Certified correlations of a spin-½ Heisenberg strip with one site, two triangles and two squares per cell

Each site n ∈ ℤ has a spin Sₙ of length ½ (ħ = 1), and

H = Σₙ [Sₙ·Sₙ₊₁ + Sₙ·Sₙ₊₂ + Sₙ·Sₙ₊₄].

Bound the mean of O = Sₙ·Sₙ₊₁, averaged over n, in every ground state, and then other correlations.

Bounds are rounded outwards (lower ones down, upper ones up). Widths come from the printed bounds.

The spectrum of O runs from −0.75 to 0.25. A matrix-product state of bond dimension χ = 48 has energy at most U = −0.6304 per site. A ground state of H is a trial state for H + tΣₙO, so if that operator's energy is at least L(t), then t⟨O⟩ ≥ L(t) − U.

For t = 2, that operator is the sum of the translates of

K = 0.85 S₁·S₂ + 0.65 S₂·S₃ + 0.65 S₃·S₄ + 0.85 S₄·S₅ + 0.4 S₁·S₃ + 0.2 S₂·S₄ + 0.4 S₃·S₅ + S₁·S₅.

The sectors of K begin at −(33 + √730)/40 ≈ −1.5005 for total spin ½, −0.580 for 3/2 and 1.25 for 5/2. So ⟨O⟩ ≥ (−1.501 + 0.6304)/2 ≥ −0.436.

For t = −2, take

K = −0.46 S₁·S₂ − 0.04 S₂·S₃ − 0.04 S₃·S₄ − 0.46 S₄·S₅ + 0.54 S₁·S₃ − 0.08 S₂·S₄ + 0.54 S₃·S₅ + S₁·S₅.

The sectors of K begin at −0.820 for total spin ½, −0.828 for 3/2 and 0.25 for 5/2. So ⟨O⟩ ≤ (−0.828 + 0.6304)/(−2) ≤ 0.099.

Averaged over translations, any state's density matrix on S₁…S₉ has equal marginals on its first and last eight spins. Minimizing the energy over all such matrices, at round values of t picked with hindsight from the optimization below, gives:

t | L(t) | ⟨O⟩
−1 | −0.539 | ≤ −0.091
−0.5 | −0.583 | ≤ −0.094
−0.2 | −0.6412 | ≤ 0.054
0.5 | −0.814 | ≥ −0.368
1 | −0.959 | ≥ −0.329
2 | −1.294 | ≥ −0.332

With t optimized for each side, and shown rounded, the interval closes as follows. Each row rests on separate certificates, which are not printed. Widths are fractions of the operator's spectral range.

cluster | L(0) | best t (lower, upper) | ⟨O⟩ | width | time
S₁…S₅ | −0.918 | 4.8, −1.66 | −0.385 to 0.094 | 48% | 0.04 s
S₁…S₆ | −0.864 | 3.7, −1.65 | −0.364 to 0.094 | 46% | 0.05 s
S₁…S₇ | −0.853 | 4.29, −1.67 | −0.354 to 0.093 | 45% | 0.08 s
S₁…S₈ | −0.853 | 4.28, −1.67 | −0.354 to 0.093 | 45% | 0.1 s
S₁…S₉ | −0.687 | 1.3, −0.69 | −0.326 to −0.109 | 22% | 0.4 s

Without any U, S₁…S₉ allows −0.452 to 0.25; with U = −0.37499 (χ = 1), −0.411 to 0.129; with U = −0.466 (χ = 2), −0.391 to 0.065; with U = −0.528 (χ = 4), −0.377 to 0.011; with U = −0.583 (χ = 8), −0.356 to −0.048.

The same method bounds other means. The last two columns, from the density matrix that gives L(0) and from the trial state, are uncertified.

operator | spectral range | proved on S₁…S₉ | width | at L(0) | trial state
Sₙ·Sₙ₊₁ | 1 | −0.326 to −0.109 | 22% | −0.235 | −0.238
Sₙ·Sₙ₊₂ | 1 | −0.191 to 0.041 | 23% | −0.059 | −0.060
Sₙ·Sₙ₊₄ | 1 | −0.477 to −0.221 | 26% | −0.393 | −0.333
Sₙ·Sₙ₊₃ | 1 | 0.074 to 0.245 | 17% | 0.194 | 0.180
Sₙ·Sₙ₊₅ | 1 | −0.123 to 0.236 | 36% | 0.112 | 0.088
Sₙ·Sₙ₊₆ | 1 | −0.183 to 0.241 | 42% | 0.095 | 0.069
Sₙ·Sₙ₊₇ | 1 | −0.447 to −0.0001 | 45% | −0.283 | −0.147

The signs of ⟨Sₙ·Sₙ₊₂⟩, ⟨Sₙ·Sₙ₊₅⟩ and ⟨Sₙ·Sₙ₊₆⟩ stay open.